Seven quantum particles joined as a network of 12 bonds: bounds from springs

Seven distinguishable particles of mass 1 move in the two-dimensional continuum at zero total momentum. They are bonded along 12, 14, 15, 16, 23, 24, 25, 26, 27, 34, 35, 37, and H = Σpᵢ²/2mᵢ + Σ_bonds v(r), with ħ = 1. Bound the ground-state energy E for v = ln r and v = r⁴.

Bounds are rounded outwards (lower ones down, upper ones up), and the constants in their formulas in the safe direction. Percentages come from the printed numbers.

If the kinetic energy is at least Σap², with each p conjugate to its bond, then E is at least the sum of the lowest levels e(a) of ap² + v. The naive split divides each particle's 1/2m equally among its bonds. Any springs kr²/2 on the bonds give a split that wastes nothing: if their ground state has ⟨r²⟩ = D on a bond, then a = kD²/2 and p = Σₗ⟨rₗ·r⟩pₗ/⟨r²⟩ (optimized Hall–Post). In the tables D, a and e are rounded down in turn, and sums count each bond of a row. For k = 1 the normal modes' z = ω² solve (z − 3)(z − 7)(z² − 6z + 7)(z² − 8z + 13) = 0, and are 1.59, 2.27, 3, 4.41, 5.73, 7, so Σω = ΣD ≈ 11.64.
bonds | naive a | D | a
12, 23 | 1/8 + 1/12 = 5/24 | 0.84696 | 0.35867
14, 15, 34, 35 | 1/8 + 1/6 = 7/24 | 0.98413 | 0.48425
16, 37 | 1/8 + 1/4 = 3/8 | 1.06340 | 0.56540
24, 25 | 1/12 + 1/6 = 1/4 | 0.90991 | 0.41396
26, 27 | 1/12 + 1/4 = 1/3 | 1.03055 | 0.53101

For v = ln r, scaling gives e(a) ≥ 0.526508 + (ln a)/2. The best springs obey k ∝ 1/D, solved by iteration (0.06 s) and rounded.
bond | naive e | e at k = 1 | tuned k | D | a | e
12 (×2) | −0.2578 | 0.0138 | 1 | 0.8923 | 0.3980 | 0.0658
14 (×4) | −0.0896 | 0.1639 | 0.85 | 1.0543 | 0.4724 | 0.1515
16 (×2) | 0.0360 | 0.2413 | 0.74 | 1.2054 | 0.5376 | 0.2161
24 (×2) | −0.1667 | 0.0855 | 0.93 | 0.9597 | 0.4282 | 0.1024
26 (×2) | −0.0228 | 0.2100 | 0.77 | 1.1585 | 0.5167 | 0.1963
Summing over bonds gives E ≥ −1.1810 (naive), 1.7568 (k = 1) and 1.7672 (tuned k). Parabolas α + 1.25 kr²/2 that touch v lie above it, so envelope theory gives Σα + Σω ≤ −6.3787 + 10.7230 × √1.25, and E ≤ 5.6100. A Gaussian with variances sD has ⟨H⟩ ≤ 2.6808/s + 6 ln s + 0.98052, so E ≤ 2.1467 at s = 0.447. Write it as exp(−ρ²/4s). Any function of this hyperradius ρ sees at most −0.89360∇² + 12 ln ρ − 13.415 in 12 dimensions, the operator that reproduces those terms, so E ≤ 2.0652.
Thus 1.7672 ≤ E ≤ 2.0652. Relative to ⟨T⟩ = 6, the three splits fall short by 54%, 5.1% and 5.0%, and the envelope misses by 59%. Tuning the springs closes 3% of the gap left at k = 1.

For v = r⁴, scaling gives e(a) ≥ 2.34482 a^(2/3). The best springs obey k ∝ D, solved by iteration (0.06 s) and rounded.
bond | naive e | e at k = 1 | tuned k | D | a | e
12 (×2) | 0.824 | 1.18369 | 0.83 | 0.89207 | 0.33025 | 1.12030
14 (×4) | 1.031 | 1.44595 | 0.95 | 1.01990 | 0.49409 | 1.46548
16 (×2) | 1.219 | 1.60329 | 1 | 1.07711 | 0.58008 | 1.63092
24 (×2) | 0.930 | 1.30241 | 0.89 | 0.95437 | 0.40531 | 1.28420
26 (×2) | 1.127 | 1.53760 | 0.98 | 1.04977 | 0.53998 | 1.55487
Summing over bonds gives E ≥ 12.324 (naive), 17.03778 (k = 1) and 17.04250 (tuned k). Parabolas α + 2.64 kr²/2 that touch v lie below it, so envelope theory gives Σα + Σω ≥ −4.571 + 11.267 × √2.64, and E ≥ 13.735. A Gaussian with variances sD has ⟨H⟩ ≤ 2.8168/s + 96.789 s², so E ≤ 17.307 at s = 0.244. Functions of its hyperradius see at most −0.93894∇² + 0.57613 ρ⁴ in 12 dimensions, so E ≤ 17.227.
Thus 17.04250 ≤ E ≤ 17.227. Relative to the best upper bound, the three splits fall short by 28%, 1.1% and 1.1%, and the envelope misses by 20%. Tuning the springs closes 2% of the gap left at k = 1.